Which parts of the repulsion open the window

Example 1: the molecule C₂H₂BF (SMILES B=C=CF), in the valence orbitals of 6-31G

The molecule C₂H₂BF (SMILES B=C=CF, with its heavy atoms numbered from the left). Its nuclei are fixed at these points, in Å:
B −0.21 −2.047 0
C2 0.17 −0.74 0
C3 0.486 0.534 0
F −0.432 1.519 0
H5 −0.487 −3.156 0
H6 1.488 0.955 0
We keep 20 electrons in 18 localized RHF/6-31G valence orbitals, freeze 8 core electrons and leave out everything beyond the span of the intrinsic atomic orbitals (built on a minimal ANO-RCC basis). They are 10 filled and 8 empty valence.

H is the Hamiltonian in these orbitals, defined by its integrals rounded to doubles, and E₀ is its lowest singlet energy, in this finite basis and not the continuum. Energies are in millihartree, measured from the Hartree–Fock energy, rounded to −200.84585 hartree. Hartree–Fock means the solution that our iterations reach, which need not be the lowest. Bounds are proved, rounding errors included, and other numbers are only computed. The bounds are rounded outwards, and the windows between them come from the printed numbers. A solve can stop short of its optimum, usually by under 0.1 millihartree, so two solves of the same program can differ slightly.

A lower bound L comes from a semidefinite program that writes H − L as a sum of squares, plus terms that vanish at this electron number and spin. The P, Q and G conditions supply the squares O†O in which O is a sum of terms a_p a_q (P), of terms a†_p a†_q (Q), or of terms a†_p a_q and a constant (G). The T2′ condition supplies (C + u)†(C + u) + (C + v)(C + v)†, whose three-body parts cancel. Here C is a sum of cubic terms a†_p a_q a_r, and u and v are sums of single annihilators. The T1 condition supplies C†C + CC† with C a sum of terms a_p a_q a_r. For a singlet, T1 and T2′ each split by the spin of C, into a doublet and a quartet part. The quartet part of T2′ has no u or v, so it is plain T2. The dual program minimizes the energy over one- and two-electron density matrices that give the vanishing terms a zero mean and no allowed square a negative one. No real state need have these relaxed density matrices. A square's mean is a quadratic form in its coefficients, so each condition says that this form's matrix has no negative eigenvalue. To write it, we normal-order the terms with respect to Hartree–Fock, and count distinct products of spin-orbital operators as orthonormal.

In the tables of lower bounds, each row adds its own conditions to P, Q and G. T2′ there means its doublet part. Some rows restrict the index triples pqr of C, but not u and v. Occupied means filled in Hartree–Fock. Before the bound comes the lowest eigenvalue of the added matrix at the relaxed density matrices of P, Q and G, in thousandths. A negative eigenvalue is a violation, and any above −0.05 is shown as 0. Upper bounds come from selected-CI trial states of up to about a million determinants. For each state we try two or more choices of orbitals and starting point, suggested by a rough solve with the whole T2′ doublet, and keep the most promising. The number in brackets after each upper bound is the state's second-order perturbation correction, which estimates how far the bound is from the truth, unless the search has missed a lower state. Where a second-order correction has too many terms to sum, we estimate it from a random sample of them.

Write H as its Hartree–Fock energy plus F + V, where F is the Fock operator and V the repulsion, both normal-ordered with respect to Hartree–Fock. Without V the lower bound would be exact: the orbital energies have a gap of 406, and for any chemical potential μ in that gap, F − μ(N̂ − N) is a sum of squares, where N̂ counts the electrons and N is their number. To see what makes it inexact we now alter H, and let E₀ be the lowest singlet energy of each altered Hamiltonian.

First we replace V by λV, to see how fast each window opens. Second order (MP2) gives E₀ ≈ −161.4 λ². From the second table on, the exponent is the power of λ that the window follows since the table before, wherever both windows exceed 0.02.

At λ = 0.2, second order gives −6.5, and E₀ ≤ −6.653 (0.00).
conditions | T2′ triples | lowest eigenvalue | E₀ ≥ | window
P, Q and G alone | 0 | – | −8.537 | 1.884
T1 | – | −0.4 | −7.557 | 0.904
T2 quartet | – | −0.3 | −7.374 | 0.721
T2′ with at least two indices occupied | 3400 | −0.7 | −6.837 | 0.184
T2′ in full | 5832 | −1.0 | −6.657 | 0.004

At λ = 0.5, second order gives −40.4, and E₀ ≤ −44.078 (0.00).
conditions | T2′ triples | lowest eigenvalue | E₀ ≥ | window | exponent
P, Q and G alone | 0 | – | −57.111 | 13.033 | 2.1
T1 | – | −2.4 | −50.304 | 6.226 | 2.1
T2 quartet | – | −2.5 | −49.776 | 5.698 | 2.3
T2′ with at least two indices occupied | 3400 | −5.0 | −46.299 | 2.221 | 2.7
T2′ in full | 5832 | −7.1 | −44.167 | 0.089 | –

At λ = 0.75, second order gives −90.8, and E₀ ≤ −105.448 (−0.01).
conditions | T2′ triples | lowest eigenvalue | E₀ ≥ | window | exponent
P, Q and G alone | 0 | – | −138.535 | 33.087 | 2.3
T1 | – | −6.3 | −121.900 | 16.452 | 2.4
T2 quartet | – | −6.8 | −121.899 | 16.451 | 2.6
T2′ with at least two indices occupied | 3400 | −12.9 | −113.794 | 8.346 | 3.3
T2′ in full | 5832 | −18.9 | −106.011 | 0.563 | 4.5

At λ = 1, second order gives −161.4, and E₀ ≤ −202.415 (−0.10).
conditions | T2′ triples | lowest eigenvalue | E₀ ≥ | window | exponent
P, Q and G alone | 0 | – | −271.458 | 69.043 | 2.6
T1 | – | −15.8 | −239.456 | 37.041 | 2.8
T2 quartet | – | −14.1 | −241.881 | 39.466 | 3.0
T2′ with at least two indices occupied | 3400 | −26.8 | −227.259 | 24.844 | 3.8
T2′ in full | 5832 | −40.1 | −204.945 | 2.530 | 5.2

At λ = 1.4, second order gives −316.3, and E₀ ≤ −500.726 (−1.3).
conditions | T2′ triples | lowest eigenvalue | E₀ ≥ | window | exponent
P, Q and G alone | 0 | – | −679.176 | 178.450 | 2.8
T1 | – | −56.9 | −612.177 | 111.451 | 3.3
T2 quartet | – | −48.8 | −630.729 | 130.003 | 3.5
T2′ with at least two indices occupied | 3400 | −81.9 | −608.474 | 107.748 | 4.4
T2′ in full | 5832 | −133.9 | −523.104 | 22.378 | 6.5

Now we go back to the true F and V, but keep only some classes of V's terms. The class (pq|rs) holds the terms that move one electron from q to p and another from s to r, and their adjoints, where f is a filled orbital and e an empty one.
- (fe|fe): double excitations.
- (fe|ef): exchange between a hole and a particle.
- (ff|ee): attraction between a hole and a particle.
- (ff|ff): scattering of two holes.
- (ee|ee): scattering of two particles.
- (ff|fe): a hole making a particle–hole pair.
- (ee|fe): a particle making a particle–hole pair.
We start from the double excitations alone. Each round tries adding each other class, and keeps the addition that leaves the narrowest T2′ window. We never keep the attraction without both kinds of scattering, which balance it. Before each result we give the first-order change in energy, from the previous trial state. The count of electrons is for the new trial state.

Round 1.
added | first-order change | electrons in empty orbitals | E₀ ≤ | with P, Q and G, ≥ | window | lowest T2′ eigenvalue | with T2′, ≥ | window
nothing, so (fe|fe) alone | – | 0.159 | −159.20 (−0.01) | −207.54 | 48.34 | −22.5 | −159.25 | 0.05
(fe|ef) | 56.5 | 0.089 | −119.68 (0.00) | −150.22 | 30.54 | −12.5 | −119.82 | 0.14
(ff|ee), (ff|ff) and (ee|ee) | −77.7 | 0.716 | −326.02 (−0.17) | −494.41 | 168.39 | −135.4 | −331.16 | 5.14
(ff|ff) | 44.6 | 0.096 | −125.93 (0.00) | −138.85 | 12.92 | −3.8 | −126.84 | 0.91
(ee|ee) | 43.6 | 0.096 | −126.51 (0.00) | −140.11 | 13.60 | −3.9 | −127.45 | 0.94
(ff|fe) | 0.0 | 0.183 | −167.04 (−0.05) | −244.36 | 77.32 | −40.7 | −168.06 | 1.02
(ee|fe) | 0.0 | 0.182 | −166.47 (−0.04) | −238.37 | 71.90 | −33.8 | −167.47 | 1.00
We add (fe|ef).

Round 2.
added | first-order change | electrons in empty orbitals | E₀ ≤ | with P, Q and G, ≥ | window | lowest T2′ eigenvalue | with T2′, ≥ | window
(ff|ee), (ff|ff) and (ee|ee) | −43.3 | 0.260 | −193.59 (−0.02) | −258.38 | 64.79 | −37.3 | −195.47 | 1.88
(ff|ff) | 26.0 | 0.059 | −99.18 (0.00) | −108.29 | 9.11 | −2.4 | −99.59 | 0.41
(ee|ee) | 24.7 | 0.060 | −99.88 (0.00) | −109.42 | 9.54 | −2.6 | −100.32 | 0.44
(ff|fe) | 0.0 | 0.097 | −123.01 (−0.01) | −164.44 | 41.43 | −16.7 | −123.53 | 0.52
(ee|fe) | 0.0 | 0.096 | −122.55 (−0.01) | −162.43 | 39.88 | −15.2 | −123.08 | 0.53
We add (ff|ff).

Round 3.
added | first-order change | electrons in empty orbitals | E₀ ≤ | with P, Q and G, ≥ | window | lowest T2′ eigenvalue | with T2′, ≥ | window
(ff|ee) and (ee|ee) | −46.1 | 0.260 | −193.59 (−0.02) | −258.38 | 64.79 | −37.3 | −195.47 | 1.88
(ee|ee) | 15.9 | 0.044 | −85.70 (0.00) | −89.31 | 3.61 | −1.0 | −86.11 | 0.41
(ff|fe) | 0.0 | 0.063 | −100.99 (0.00) | −111.75 | 10.76 | −2.7 | −101.57 | 0.58
(ee|fe) | 0.0 | 0.062 | −100.80 (0.00) | −112.14 | 11.34 | −2.7 | −101.45 | 0.65
We add (ee|ee).

Round 4.
added | first-order change | electrons in empty orbitals | E₀ ≤ | with P, Q and G, ≥ | window | lowest T2′ eigenvalue | with T2′, ≥ | window
(ff|ee) | −45.6 | 0.260 | −193.59 (−0.02) | −258.38 | 64.79 | −37.3 | −195.47 | 1.88
(ff|fe) | 0.0 | 0.045 | −86.90 (0.00) | −91.43 | 4.53 | −1.1 | −87.48 | 0.58
(ee|fe) | 0.0 | 0.045 | −86.74 (0.00) | −91.23 | 4.49 | −1.1 | −87.32 | 0.58
We add (ff|fe).

Example 2: the ethylenebromonium ion, in the valence orbitals of 6-31G

The definitions and methods carry over from above, with every symbol now referring to this example.

The ethylenebromonium ion (C₂H₄Br⁺, SMILES C1C[Br+]1, with its heavy atoms numbered from the left). Its nuclei are fixed at these points, in Å:
C1 0 −0.733 −1.243
C2 0 0.733 −1.243
Br 0 0 0.593
H4 0.919 −1.272 −1.46
H5 −0.919 −1.272 −1.46
H6 0.919 1.272 −1.46
H7 −0.919 1.272 −1.46
We keep 18 electrons in 16 localized RHF/6-31G valence orbitals, freeze 32 core electrons and leave out everything beyond the span of the intrinsic atomic orbitals (built on a minimal ANO-RCC basis). They are 9 filled and 7 empty valence.

Energies are in millihartree, measured from the Hartree–Fock energy, rounded to −2649.73764 hartree.

In the tables of lower bounds, each row adds its own conditions to P, Q and G. Before the bound comes the lowest eigenvalue of the added matrix at the relaxed density matrices of P, Q and G (in the last row, of T1 and the T2 quartet at those of T2′), in thousandths.

Write H as its Hartree–Fock energy plus F + V, where F is the Fock operator and V the repulsion, both normal-ordered with respect to Hartree–Fock. Without V the lower bound would be exact: the orbital energies have a gap of 599, and for any chemical potential μ in that gap, F − μ(N̂ − N) is a sum of squares, where N̂ counts the electrons and N is their number.

First we raise the energy of every empty orbital in F by δ, which weakens the correlation. Let E₂ be the second-order (MP2) energy. From the second table on, the exponent is the power of E₂ that the window follows since the table before, wherever both windows exceed 0.02.

At δ = 3000, E₂ = −32.8 and E₀ ≤ −34.830 (0.00).
conditions | T2′ triples | lowest eigenvalue | E₀ ≥ | window
P, Q and G alone | 0 | – | −45.953 | 11.123
T2′ with q or r occupied | 3312 | −1.4 | −34.945 | 0.115
T2′ in full | 4096 | −1.9 | −34.846 | 0.016
T2′, T1 and the T2 quartet | – | 0 | −34.846 | 0.016

At δ = 600, E₂ = −78.3 and E₀ ≤ −90.949 (0.00).
conditions | T2′ triples | lowest eigenvalue | E₀ ≥ | window | exponent
P, Q and G alone | 0 | – | −120.715 | 29.766 | 1.1
T2′ with q or r occupied | 3312 | −9.5 | −92.130 | 1.181 | 2.7
T2′ in full | 4096 | −13.2 | −91.175 | 0.226 | –
T2′, T1 and the T2 quartet | – | 0 | −91.175 | 0.226 | –

At δ = 200, E₂ = −102.5 and E₀ ≤ −126.165 (−0.01).
conditions | T2′ triples | lowest eigenvalue | E₀ ≥ | window | exponent
P, Q and G alone | 0 | – | −167.859 | 41.694 | 1.3
T2′ with q or r occupied | 3312 | −17.9 | −128.943 | 2.778 | 3.2
T2′ in full | 4096 | −24.3 | −126.795 | 0.630 | 3.8
T2′, T1 and the T2 quartet | – | 0 | −126.795 | 0.630 | 3.8

At δ = 0, E₂ = −121.8 and E₀ ≤ −158.267 (−0.04).
conditions | T2′ triples | lowest eigenvalue | E₀ ≥ | window | exponent
P, Q and G alone | 0 | – | −211.119 | 52.852 | 1.4
T2′ with q or r occupied | 3312 | −26.8 | −163.454 | 5.187 | 3.6
T2′ in full | 4096 | −35.2 | −159.588 | 1.321 | 4.3
T2′, T1 and the T2 quartet | – | 0 | −159.587 | 1.320 | 4.3

At δ = −100, E₂ = −134.9 and E₀ ≤ −182.900 (−0.07).
conditions | T2′ triples | lowest eigenvalue | E₀ ≥ | window | exponent
P, Q and G alone | 0 | – | −244.960 | 62.060 | 1.6
T2′ with q or r occupied | 3312 | −34.9 | −190.795 | 7.895 | 4.1
T2′ in full | 4096 | −44.7 | −185.081 | 2.181 | 4.9
T2′, T1 and the T2 quartet | – | 0 | −185.081 | 2.181 | 4.9

Now we go back to the true F and V, but keep only some classes of V's terms.
We start from the double excitations alone.

Round 1.
added | first-order change | electrons in empty orbitals | E₀ ≤ | with P, Q and G, ≥ | window | lowest T2′ eigenvalue | with T2′, ≥ | window
nothing, so (fe|fe) alone | – | 0.113 | −120.74 (0.00) | −157.90 | 37.16 | −18.6 | −120.76 | 0.02
(fe|ef) | 34.8 | 0.071 | −95.34 (0.00) | −120.93 | 25.59 | −11.6 | −95.43 | 0.09
(ff|ee), (ff|ff) and (ee|ee) | −57.1 | 0.438 | −235.58 (−0.06) | −345.77 | 110.19 | −92.8 | −237.47 | 1.89
(ff|ff) | 30.8 | 0.072 | −96.98 (0.00) | −106.36 | 9.38 | −2.9 | −97.51 | 0.53
(ee|ee) | 31.0 | 0.071 | −96.90 (0.00) | −106.32 | 9.42 | −2.8 | −97.45 | 0.55
(ff|fe) | 0.0 | 0.125 | −125.31 (−0.02) | −181.78 | 56.47 | −28.1 | −125.80 | 0.49
(ee|fe) | 0.0 | 0.133 | −127.73 (−0.02) | −190.50 | 62.77 | −32.8 | −128.42 | 0.69
We add (fe|ef).

Round 2.
added | first-order change | electrons in empty orbitals | E₀ ≤ | with P, Q and G, ≥ | window | lowest T2′ eigenvalue | with T2′, ≥ | window
(ff|ee), (ff|ff) and (ee|ee) | −35.1 | 0.188 | −153.79 (−0.01) | −206.21 | 52.42 | −37.0 | −154.85 | 1.06
(ff|ff) | 20.2 | 0.048 | −79.23 (0.00) | −86.32 | 7.09 | −2.2 | −79.51 | 0.28
(ee|ee) | 19.8 | 0.048 | −79.43 (0.00) | −86.55 | 7.12 | −2.2 | −79.73 | 0.30
(ff|fe) | 0.0 | 0.075 | −97.44 (−0.01) | −131.24 | 33.80 | −14.9 | −97.77 | 0.33
(ee|fe) | 0.0 | 0.077 | −98.26 (−0.01) | −134.18 | 35.92 | −16.2 | −98.65 | 0.39
We add (ff|ff).

Round 3.
added | first-order change | electrons in empty orbitals | E₀ ≤ | with P, Q and G, ≥ | window | lowest T2′ eigenvalue | with T2′, ≥ | window
(ff|ee) and (ee|ee) | −37.4 | 0.188 | −153.79 (−0.01) | −206.21 | 52.42 | −37.0 | −154.85 | 1.06
(ee|ee) | 12.9 | 0.035 | −68.28 (0.00) | −70.75 | 2.47 | −1.0 | −68.56 | 0.28
(ff|fe) | 0.0 | 0.050 | −80.46 (0.00) | −89.08 | 8.62 | −2.4 | −80.87 | 0.41
(ee|fe) | 0.0 | 0.051 | −81.00 (0.00) | −90.07 | 9.07 | −2.6 | −81.45 | 0.45
We add (ee|ee).

Round 4.
added | first-order change | electrons in empty orbitals | E₀ ≤ | with P, Q and G, ≥ | window | lowest T2′ eigenvalue | with T2′, ≥ | window
(ff|ee) | −36.9 | 0.188 | −153.79 (−0.01) | −206.21 | 52.42 | −37.0 | −154.85 | 1.06
(ff|fe) | 0.0 | 0.036 | −69.10 (0.00) | −72.32 | 3.22 | −1.1 | −69.51 | 0.41
(ee|fe) | 0.0 | 0.037 | −69.46 (0.00) | −72.71 | 3.25 | −1.1 | −69.87 | 0.41
We add (ff|fe).

Example 3: diazirine with its C–H4 and C–H5 bonds stretched to 2.25 Å, in the valence orbitals of 6-31G

The definitions and methods carry over from above, with every symbol now referring to this example.

Diazirine (CH₂N₂, SMILES C1N=N1, with its heavy atoms numbered from the left), with its C–H4 and C–H5 bonds stretched from 1.08 to 2.25 Å. Its nuclei are fixed at these points, in Å:
C 0 0 0.724
N2 0 0.608 −0.581
N3 0 −0.608 −0.581
H4 1.923 0 1.893
H5 −1.923 0 1.893
We keep 16 electrons in 14 localized RHF/6-31G valence orbitals, freeze 6 core electrons and leave out everything beyond the span of the intrinsic atomic orbitals (built on a minimal ANO-RCC basis). They are 8 filled and 6 empty valence.

Energies are in millihartree, measured from the Hartree–Fock energy, rounded to −147.32826 hartree.

In the tables of lower bounds, each row adds its own conditions to P, Q and G. Before the bound comes the lowest eigenvalue of the added matrix at the relaxed density matrices of P, Q and G (in the last row, of T1 and the T2 quartet at those of T2′), in thousandths.

Write H as its Hartree–Fock energy plus F + V, where F is the Fock operator and V the repulsion, both normal-ordered with respect to Hartree–Fock. Without V the lower bound would be exact: the orbital energies have a gap of 277, and for any chemical potential μ in that gap, F − μ(N̂ − N) is a sum of squares, where N̂ counts the electrons and N is their number.

First we replace V by λV, to see how fast each window opens. Second order (MP2) gives E₀ ≈ −248.9 λ². From the second table on, the exponent is the power of λ that the window follows since the table before, wherever both windows exceed 0.02.

At λ = 0.4, second order gives −39.8, and E₀ ≤ −43.659 (0.00).
conditions | T2′ triples | lowest eigenvalue | E₀ ≥ | window
P, Q and G alone | 0 | – | −54.565 | 10.906
T1 | – | −3.5 | −48.829 | 5.170
T2 quartet | – | −3.3 | −48.180 | 4.521
T2′ with a repeated index | 560 | −4.2 | −51.595 | 7.936
T2′ in full | 2744 | −9.4 | −43.733 | 0.074
T2′, T1 and the T2 quartet | – | 0 | −43.733 | 0.074

At λ = 0.6, second order gives −89.6, and E₀ ≤ −104.498 (0.00).
conditions | T2′ triples | lowest eigenvalue | E₀ ≥ | window | exponent
P, Q and G alone | 0 | – | −130.971 | 26.473 | 2.2
T1 | – | −8.6 | −117.914 | 13.416 | 2.4
T2 quartet | – | −8.3 | −117.096 | 12.598 | 2.5
T2′ with a repeated index | 560 | −9.7 | −124.370 | 19.872 | 2.3
T2′ in full | 2744 | −23.2 | −104.933 | 0.435 | 4.4
T2′, T1 and the T2 quartet | – | 0 | −104.933 | 0.435 | 4.4

At λ = 0.7, second order gives −122.0, and E₀ ≤ −147.273 (0.00).
conditions | T2′ triples | lowest eigenvalue | E₀ ≥ | window | exponent
P, Q and G alone | 0 | – | −184.811 | 37.538 | 2.3
T1 | – | −12.3 | −166.969 | 19.696 | 2.5
T2 quartet | – | −12.1 | −166.368 | 19.095 | 2.7
T2′ with a repeated index | 560 | −14.3 | −175.827 | 28.554 | 2.4
T2′ in full | 2744 | −33.4 | −148.157 | 0.884 | 4.6
T2′, T1 and the T2 quartet | – | 0 | −148.157 | 0.884 | 4.6

At λ = 1, second order gives −248.9, and E₀ ≤ −335.951 (−0.01).
conditions | T2′ triples | lowest eigenvalue | E₀ ≥ | window | exponent
P, Q and G alone | 0 | – | −423.034 | 87.083 | 2.4
T1 | – | −31.5 | −387.534 | 51.583 | 2.7
T2 quartet | – | −33.3 | −389.408 | 53.457 | 2.9
T2′ with a repeated index | 560 | −36.7 | −404.639 | 68.688 | 2.5
T2′ in full | 2744 | −83.8 | −340.964 | 5.013 | 4.9
T2′, T1 and the T2 quartet | – | −0.4 | −340.964 | 5.013 | 4.9

At λ = 1.2, second order gives −358.4, and E₀ ≤ −518.850 (−0.06).
conditions | T2′ triples | lowest eigenvalue | E₀ ≥ | window | exponent
P, Q and G alone | 0 | – | −668.413 | 149.563 | 3.0
T1 | – | −55.2 | −617.697 | 98.847 | 3.6
T2 quartet | – | −56.6 | −625.666 | 106.816 | 3.8
T2′ with a repeated index | 560 | −44.9 | −638.282 | 119.432 | 3.0
T2′ in full | 2744 | −138.5 | −534.470 | 15.620 | 6.2
T2′, T1 and the T2 quartet | – | −2.1 | −533.975 | 15.125 | 6.1

Now we go back to the true F and V, but keep only some classes of V's terms.
We start from all of them. Each round tries removing each class but the double excitations, and keeps the removal that leaves the narrowest T2′ window.

Round 1.
removed | first-order change | electrons in empty orbitals | E₀ ≤ | with P, Q and G, ≥ | window | lowest T2′ eigenvalue | with T2′, ≥ | window
(fe|ef) | −191.2 | 2.299 | −691.67 (−0.14) | −1171.86 | 480.19 | −433.3 | −731.59 | 39.92
(ff|ee) | 866.2 | 0.069 | −114.36 (0.00) | −118.47 | 4.11 | −1.5 | −115.59 | 1.23
(ff|ff) and (ff|ee) | 635.8 | 0.099 | −134.92 (0.00) | −146.27 | 11.35 | −4.7 | −136.34 | 1.42
(ee|ee) and (ff|ee) | 620.3 | 0.102 | −135.42 (0.00) | −146.53 | 11.11 | −4.8 | −136.82 | 1.40
(ff|fe) | 13.2 | 1.007 | −352.81 (−0.01) | −599.04 | 246.23 | −214.1 | −376.18 | 23.37
(ee|fe) | 23.1 | 0.965 | −347.60 (−0.02) | −590.70 | 243.10 | −218.3 | −371.80 | 24.20
We remove (ff|ee).

Round 2.
removed | first-order change | electrons in empty orbitals | E₀ ≤ | with P, Q and G, ≥ | window | lowest T2′ eigenvalue | with T2′, ≥ | window
(fe|ef) | −25.0 | 0.112 | −148.06 (0.00) | −155.21 | 7.15 | −2.0 | −150.68 | 2.62
(ff|ff) | −16.9 | 0.099 | −134.92 (0.00) | −146.27 | 11.35 | −4.7 | −136.34 | 1.42
(ee|ee) | −17.2 | 0.102 | −135.42 (0.00) | −146.53 | 11.11 | −4.8 | −136.82 | 1.40
(ff|fe) | 0.8 | 0.070 | −114.92 (0.00) | −120.18 | 5.26 | −1.9 | −116.18 | 1.26
(ee|fe) | 0.9 | 0.070 | −114.86 (0.00) | −120.02 | 5.16 | −2.0 | −116.08 | 1.22
We remove (ee|fe).